LiH³⁺ along a magnetic field of 4.7e7 T

Nuclei of charges 3 and 1 are fixed on the z axis at −0.45 and 0.45, at distances r₁ and r₂ from the electron. In atomic units the nonrelativistic electron has H = ½(p + A)² − 100 − 3/r₁ − 1/r₂, with A = 100(−y, x, 0), so B = 200, and the lowest Landau level is at 0. In the 3D continuum, enclose E, the lowest level with L_z = 0.

Bounds, including those on constants and percentages, are rounded outwards (lower ones down, upper ones up), as are the least and greatest depths. Gaps and percentages come from the printed numbers.

A share 0.36 of p²/2 holds the united charge's level n = 1 at −8/0.36, and lowers the Landau level by 100(1 − √0.64) ≈ 20.0, so E ≥ −42.3.

The Landau level n costs 200n. Let Vₙ(z) be the attraction's element between levels 0 and n. A unit charge at the origin has V₀ = 10·g, with ζ = 10·|z| and g = √π exp(ζ²) erfc ζ. That peaks at √(100π) ≤ 17.8, where (Vₙ/V₀)² = 1/4, 9/64 and 25/256 for n = 1, 2, 3, and falls as 1/|z| − 0.005/|z|³. On n ≥ 1, a computed matrix norm gives 1/r ≤ 1.61n√B, so the attraction uses at most 4·1.61/√200 ≤ 0.46 of those levels' cost. Completing the square on them puts E between the lowest levels of the 1D wells V₀ (of all the nuclei) and
  W = V₀ + Y/0.54,  Y = Σ Vₙχₙ over all n ≥ 1.
Freezing z gives χₙ = Vₙ/(200n), and Schur's test allows the smoothed χₙ = (200n + ½p_z²)⁻¹Vₙ. The table's Y is summed from unrounded Vₙ.
z | axial attraction | V₀ | V₁ | V₂ | frozen Y | smoothed Y
−0.45 | ∞ | 54.3 | 26.6 | 20 | 6.2 | 3.1
0 | 8.89 | 8.68 | 0.192 | 0.012 | 1.8e-4 | 2.2e-4
0.45 | ∞ | 21.0 | 8.88 | 6.6 | 0.69 | 0.35
0.475 | 43.2 | 16.9 | 5.20 | 3.2 | 0.18 | 0.15
0.5 | 23.2 | 14.1 | 3.20 | 1.7 | 0.061 | 0.065
0.55 | 13.0 | 10.6 | 1.38 | 0.50 | 0.010 | 0.015
0.65 | 7.73 | 7.24 | 0.381 | 0.072 | 7.4e-4 | 0.0012
0.95 | 4.14 | 4.10 | 0.0412 | 0.0019 | 8.5e-6 | 9.6e-6
2.45 | 1.53 | 1.53 | 0.00123 | 3.4e-6 | 7.6e-9 | 7.6e-9

The nodes of u″ = −q²u, q² = 2(depth + ε), count the levels below ε. Take ε = −27.2 with the frozen W's greatest depth in each step, and ε = −17.3 with V₀'s least. Start from u′/u = 5.40 and 5.88, for the depths 12.6 and 0 further left, and carry q and u′/u unrounded.
z | greatest | q | final u′/u | least | q | final u′/u
−0.69 to −0.61 | 17.3 | 4.45i | 4.89 | 12.4 | 3.13i | 4.55
−0.61 to −0.56 | 22.5 | 3.07i | 4.31 | 17.2 | 0.447i | 3.72
−0.56 to −0.52 | 29.6 | 2.19 | 3.51 | 22.3 | 3.16 | 2.88
−0.52 to −0.5 | 34.9 | 3.92 | 2.99 | 28.9 | 4.82 | 2.29
−0.5 to −0.47 | 48 | 6.45 | 1.59 | 33.7 | 5.73 | 1.21
−0.47 to −0.46 | 55.2 | 7.48 | 1.01 | 44 | 7.31 | 0.665
−0.46 to −0.44 | 65.9 | 8.80 | −0.545 | 48.7 | 7.92 | −0.594
−0.44 to −0.42 | 55.2 | 7.48 | −1.69 | 40.1 | 6.75 | −1.53
−0.42 to −0.4 | 42.7 | 5.57 | −2.40 | 33.9 | 5.76 | −2.27
−0.4 to −0.38 | 35 | 3.95 | −2.84 | 29.1 | 4.86 | −2.87
−0.38 to −0.34 | 29.7 | 2.24 | −3.44 | 22.5 | 3.22 | −3.72
−0.34 to −0.29 | 22.8 | 2.97i | −3.62 | 17.6 | 0.775 | −4.60
−0.29 to −0.2 | 17.7 | 4.36i | −2.89 | 12.7 | 3.03i | −6.37
Beyond −0.2 the depths 22.4 and 0 add a node if u′/u < −3.10 and −5.88. With 0 and 1 nodes, −27.2 ≤ E ≤ −17.3.

With fine steps, and χ₁ to χ_N smoothed and used in the trial f(z)(|0⟩ + Σχₙ|n⟩):
N | lower | upper | gap/binding | seconds
0 | −22.6 | −21.2 | 6.4% | 0.4
1 | −22.35 | −21.57 | 3.6% | 0.4
3 | −22.28 | −21.67 | 2.8% | 0.5
10 | −22.25 | −21.71 | 2.5% | 0.4
40 | −22.25 | −21.72 | 2.4% | 0.4
Relative gaps use the electron's binding energy at the best upper bound, 21.72, or about 590 eV. The adiabatic approximation, which keeps V₀ alone, has its level between −21.24 and −21.23. So the fine steps account for a gap of at most 0.047%, and that approximation misses between 2.2% and 4.7% of the binding. The binding energy is overstated 1.95 times by the shared kinetic energy.

The adiabatic state has ⟨V₀⟩ ≈ 26.9, ⟨z⟩ ≈ −0.45 and √⟨z²⟩ ≈ 0.474 (uncertified), and rms distance from the axis √(2/200) ≈ 0.100.

At spacing R the nuclei repel with 3/R:
R | E from | to | total from | to
0.225 | −26.7 | −26.0 | −13.4 | −12.6
0.45 | −23.8 | −23.2 | −17.2 | −16.5
0.675 | −22.7 | −22.1 | −18.3 | −17.6
0.9 | −22.3 | −21.7 | −19.0 | −18.3
1.35 | −21.9 | −21.3 | −19.7 | −19.0
1.8 | −21.7 | −21.1 | −20.1 | −19.4
3.6 | −21.4 | −20.8 | −20.6 | −19.9
These points don't bracket a minimum. A lone Li²⁺ with L_z = 0 has its lowest level between −21.0 and −20.5, which leaves binding undecided.